Low levels of a Cornell potential with a Gaussian contact term for bottom–charm mesons, bounded by tangent power laws

In the continuum in three dimensions, H = −0.4∇² + V(r), in GeV and GeV⁻¹, for a reduced mass of 1.25, with V(r) = −0.5/r + 0.18r − 0.6e^(−r²). A level (n,ℓ) has n radial nodes and angular momentum ℓ. Bound (0,0), (0,1), (1,0), (1,1), (0,3), (2,0), (1,2), (0,4) and (2,1), with errors relative to each level's kinetic energy.

Bounds are rounded outwards (lower ones down, upper ones up). Errors and gaps come from the printed numbers.

Here V′ = 0.5/r² + 0.18 + 1.2r e^(−r²) is positive, and V″ = (1.2 − 2.4r²)e^(−r²) − 1/r³. If V is a convex function of h(r), each tangent c + a h lies below V and bounds every level from below, by min–max. Concavity gives upper bounds. Any contact radius t is valid. The tables round the best t, and give the tangent's a and c, the level in the potential a h, and the bound that results. Errors are measured from the middle of the node count's intervals, in the last table.

For h = −1/r, rV″ + 2V′ = 0.36 − 1.2r(2r² − 3)e^(−r²) is positive, so V is convex in h. Then a = 0.5 + 0.18t² + 1.2t³e^(−t²) and c = 0.36t + 0.6(2t² − 1)e^(−t²). The Coulomb levels give E ≥ c − 0.625a²/N², with N = n + ℓ + 1. This is best where t³V′ = 0.5t + 0.18t³ + 1.2t⁴e^(−t²) equals 0.8N².
level | N | t | a | c | level of a h | lower | error
(0,0) | 1 | 0.83 | 0.96853 | 0.4126 | −0.5863 | −0.174 | 28%
(0,1) | 2 | 2.2 | 1.4722 | 0.8332 | −0.3387 | 0.494 | 14%
(1,0) | 2 | 2.2 | 1.4722 | 0.8332 | −0.3387 | 0.494 | 40%
(1,1) | 3 | 3.1 | 2.232 | 1.1167 | −0.3460 | 0.770 | 40%
(0,3) | 4 | 3.9 | 3.2378 | 1.4040 | −0.4095 | 0.994 | 15%
(2,0) | 3 | 3.1 | 2.232 | 1.1167 | −0.3460 | 0.770 | 59%
(1,2) | 4 | 3.9 | 3.2378 | 1.4040 | −0.4095 | 0.994 | 38%
(0,4) | 5 | 4.6 | 4.3088 | 1.6560 | −0.4641 | 1.191 | 13%
(2,1) | 4 | 3.9 | 3.2378 | 1.4040 | −0.4095 | 0.994 | 54%

For h = r², rV″ − V′ = −1.5/r² − 0.18 − 2.4r³e^(−r²) is negative, so V is concave in h. Then a = 0.25/t³ + 0.09/t + 0.6e^(−t²) and c = 0.03(3t² − 25)/t − 0.6(1 + t²)e^(−t²). The oscillator gives E ≤ c + M√(0.4a), with M = 4n + 2ℓ + 3. This is best where t³V′ = 0.5t + 0.18t³ + 1.2t⁴e^(−t²) equals 0.2M².
level | M | t | a | c | level of a h | upper | error
(0,0) | 3 | 1.37 | 0.2548 | −0.6884 | 0.9577 | 0.270 | 54%
(0,1) | 5 | 2.7 | 0.04644 | −0.0382 | 0.6815 | 0.644 | 24%
(1,0) | 7 | 3.5 | 0.031548 | 0.10068 | 0.78635 | 0.888 | 52%
(1,1) | 9 | 4.3 | 0.024075 | 0.2126 | 0.8832 | 1.096 | 30%
(0,3) | 9 | 4.3 | 0.024075 | 0.2126 | 0.8832 | 1.096 | 8.1%
(2,0) | 11 | 4.9 | 0.020492 | 0.2879 | 0.9959 | 1.284 | 42%
(1,2) | 11 | 4.9 | 0.020492 | 0.2879 | 0.9959 | 1.284 | 20%
(0,4) | 11 | 4.9 | 0.020492 | 0.2879 | 0.9959 | 1.284 | 6.1%
(2,1) | 13 | 5.6 | 0.017495 | 0.3701 | 1.0875 | 1.458 | 29%

For h = r, V″ = (1.2 − 2.4r²)e^(−r²) − 1/r³ is negative, so V is concave in h. Then a = 0.5/t² + 0.18 + 1.2t e^(−t²) and c = −1/t − 0.6(1 + 2t²)e^(−t²). By scaling, E ≤ c + 0.4ε(2.5a)^(2/3), where ε is a node-count bound for −∇² + r.
level | ε | t | a | c | level of a h | upper | error
(0,0) | 2.3382 | 1.21 | 0.85733 | −1.3716 | 1.5548 | 0.184 | 38%
(0,1) | 3.3613 | 2.6 | 0.25758 | −0.3947 | 1.0026 | 0.608 | 15%
(1,0) | 4.088 | 3.3 | 0.22599 | −0.3033 | 1.1175 | 0.815 | 35%
(1,1) | 4.8845 | 4 | 0.21125 | −0.2500 | 1.2766 | 1.027 | 15%
(0,3) | 5.051 | 4.2 | 0.208345 | −0.23810 | 1.30793 | 1.0699 | 2.2%
(2,0) | 5.5206 | 4.6 | 0.20363 | −0.2174 | 1.4079 | 1.191 | 24%
(1,2) | 5.6298 | 4.7 | 0.202635 | −0.2128 | 1.4311 | 1.219 | 6.7%
(0,4) | 5.7945 | 4.9 | 0.2008247 | −0.20408 | 1.46413 | 1.2601 | 1.3%
(2,1) | 6.2077 | 5.2 | 0.19849 | −0.1923 | 1.5564 | 1.365 | 12%

A validated node count gives the true levels. They are shown with the gap between the best bounds above, the uncertified kinetic energy and mean radius, and the local power 1 + rV″/V′ there:
level | E between | envelope gap | ⟨T⟩ | ⟨r⟩ | power
(0,0) | −0.0226 and −0.0225 | 66% | 0.539 | 1.22 | −0.57
(0,1) | 0.5487 and 0.5488 | 29% | 0.393 | 2.42 | 0.05
(1,0) | 0.6639 and 0.6640 | 75% | 0.427 | 3.03 | 0.51
(1,1) | 0.9567 and 0.9568 | 54% | 0.472 | 3.85 | 0.68
(0,3) | 1.06022 and 1.06023 | 17% | 0.441 | 4.16 | 0.72
(2,0) | 1.0703 and 1.0704 | 83% | 0.509 | 4.39 | 0.75
(1,2) | 1.1855 and 1.1856 | 45% | 0.498 | 4.62 | 0.77
(0,4) | 1.25381 and 1.25382 | 14% | 0.491 | 4.85 | 0.79
(2,1) | 1.2961 and 1.2962 | 67% | 0.556 | 5.07 | 0.80

Of the eight steps between these levels in order of energy, the envelopes prove (0,0) < (0,1). Convexity in −1/r itself (Baumgartner–Grosse–Martin) puts (1,0) above (0,1), (2,0) above (1,1), (1,2) above (0,3) and (2,1) above (1,2), in fact by 0.12, 0.11, 0.13 and 0.11. Concavity in r² puts (1,1) below (0,3), (2,0) below (1,2) and (1,2) below (0,4), in fact by 0.10, 0.12 and 0.068.